Local energies for the transverse-field Ising model on an open chain of four sites

The bonds ⟨ij⟩ are 1–2, 2–3, 3–4. With Pauli matrices, H = Σ J ZᵢZⱼ − Σ h Xᵢ. Enclose the lowest eigenvalue E₀ for
  (a) J = −1 on 2–3 and −2 elsewhere; h = 2 on sites 1, 4 and 3 elsewhere
  (b) J = −1 on 2–3 and 2 elsewhere; h = 1 on sites 1, 4 and 3 elsewhere

Bounds are rounded outwards (lower ones down, upper ones up). Percentages come from the rounded numbers as printed.

(a) No off-diagonal element is positive, so by Perron–Frobenius some ground state is nonnegative and has every symmetry. Up to the site permutation (1 4)(2 3), and flipping all spins, the amplitudes (with their weights) are ψ₁ on ↑↑↑↑ (2), ψ₂ on ↓↑↑↑ (4), ψ₃ on ↑↓↑↑ (4), ψ₄ on ↓↓↑↑ (2), ψ₅ on ↓↑↓↑ (2), ψ₆ on ↓↑↑↓ (2). The weight w counts the configurations that share an amplitude. H is symmetric for the squared norm Σ wψ², and ⟨H⟩ = Σ wψ(Hψ)/Σ wψ². On the amplitudes, H acts as
  (Hψ)₁ = −5ψ₁ − 4ψ₂ − 6ψ₃
  (Hψ)₂ = −2ψ₁ − ψ₂ − 3ψ₄ − 3ψ₅ − 2ψ₆
  (Hψ)₃ = −3ψ₁ + ψ₃ − 2ψ₄ − 2ψ₅ − 3ψ₆
  (Hψ)₄ = −6ψ₂ − 4ψ₃ − 3ψ₄
  (Hψ)₅ = −6ψ₂ − 4ψ₃ + 5ψ₅
  (Hψ)₆ = −4ψ₂ − 6ψ₃ + 3ψ₆
The row sums are −15, −11, −9, −13, −5, −7, so E₀ ≥ −15 (Gershgorin).

For any positive ψ, the lowest level is a weighted average of the entry-by-entry ratios Hψ/ψ, as the overlap of ψ with that nonnegative ground state shows. So the least ratio is a lower bound (Barta), while ⟨H⟩ is an upper bound. ψ = (6, 4, 4, 5, 3, 3) gives Hψ = (−70, −46, −39, −55, −25, −31), with ratios of about −11.67, −11.5, −9.75, −11, −8.33, −10.33. The least gives E₀ ≥ −35/3 ≥ −11.6667, and ⟨H⟩ = (−840 − 736 − 624 − 550 − 150 − 186)/(72 + 64 + 64 + 50 + 18 + 18) = −1543/143 ≤ −10.7902.

ψ = (16, 10, 9, 12, 6, 7) gives Hψ = (−174, −110, −96, −132, −66, −73), with ratios of about −10.875, −11, −10.67, −11, −11, −10.43. The least gives E₀ ≥ −11, and ⟨H⟩ = (−5568 − 4400 − 3456 − 3168 − 792 − 1022)/(512 + 400 + 324 + 288 + 72 + 98) = −9203/847 ≤ −10.8654.

ψ = (47, 30, 26, 36, 18, 20) gives Hψ = (−511, −326, −283, −392, −194, −216), with ratios of about −10.87, −10.87, −10.88, −10.89, −10.78, −10.8. The least gives E₀ ≥ −98/9 ≥ −10.8889, and ⟨H⟩ = (−48034 − 39120 − 29432 − 28224 − 6984 − 8640)/(4418 + 3600 + 2704 + 2592 + 648 + 800) ≤ −10.8680.

Hence −10.8889 ≤ E₀ ≤ −10.8680, a gap of 0.36% of the trial energy's depth below the best unsymmetrized configuration (at −5). Numerically (uncertified) E₀ ≈ −10.8681, so the lower bound has over 99% of the slack.

(b) Now
  (Hψ)₁ = 3ψ₁ − 2ψ₂ − 6ψ₃
  (Hψ)₂ = −ψ₁ − ψ₂ − 3ψ₄ − 3ψ₅ − ψ₆
  (Hψ)₃ = −3ψ₁ + ψ₃ − ψ₄ − ψ₅ − 3ψ₆
  (Hψ)₄ = −6ψ₂ − 2ψ₃ + 5ψ₄
  (Hψ)₅ = −6ψ₂ − 2ψ₃ − 3ψ₅
  (Hψ)₆ = −2ψ₂ − 6ψ₃ − 5ψ₆
The row sums are −5, −9, −7, −3, −11, −13, so E₀ ≥ −13.

ψ = (2, 3, 3, 2, 4, 6) gives Hψ = (−18, −29, −27, −14, −36, −54), with ratios of about −9, −9.67, −9, −7, −9, −9. The least gives E₀ ≥ −29/3 ≥ −9.6667, and ⟨H⟩ = (−72 − 348 − 324 − 56 − 288 − 648)/(8 + 36 + 36 + 8 + 32 + 72) = −217/24 ≤ −9.0416.

ψ = (7, 11, 10, 7, 14, 20) gives Hψ = (−61, −101, −92, −51, −128, −182), with ratios of about −8.71, −9.18, −9.2, −7.29, −9.14, −9.1. The least gives E₀ ≥ −46/5 = −9.2, and ⟨H⟩ = (−854 − 4444 − 3680 − 714 − 3584 − 7280)/(98 + 484 + 400 + 98 + 392 + 800) = −5139/568 ≤ −9.0475.

ψ = (26, 41, 38, 23, 53, 76) gives Hψ = (−232, −371, −344, −207, −481, −690), with ratios of about −8.92, −9.05, −9.05, −9, −9.08, −9.08. The least gives E₀ ≥ −345/38 ≥ −9.0790, and ⟨H⟩ = (−12064 − 60844 − 52288 − 9522 − 50986 − 104880)/(1352 + 6724 + 5776 + 1058 + 5618 + 11552) ≤ −9.0581.

Hence −9.0790 ≤ E₀ ≤ −9.0581, a gap of 0.52% of the trial energy's depth below the best unsymmetrized configuration (at −5). Numerically E₀ ≈ −9.0582, so the lower bound has over 99% of the slack.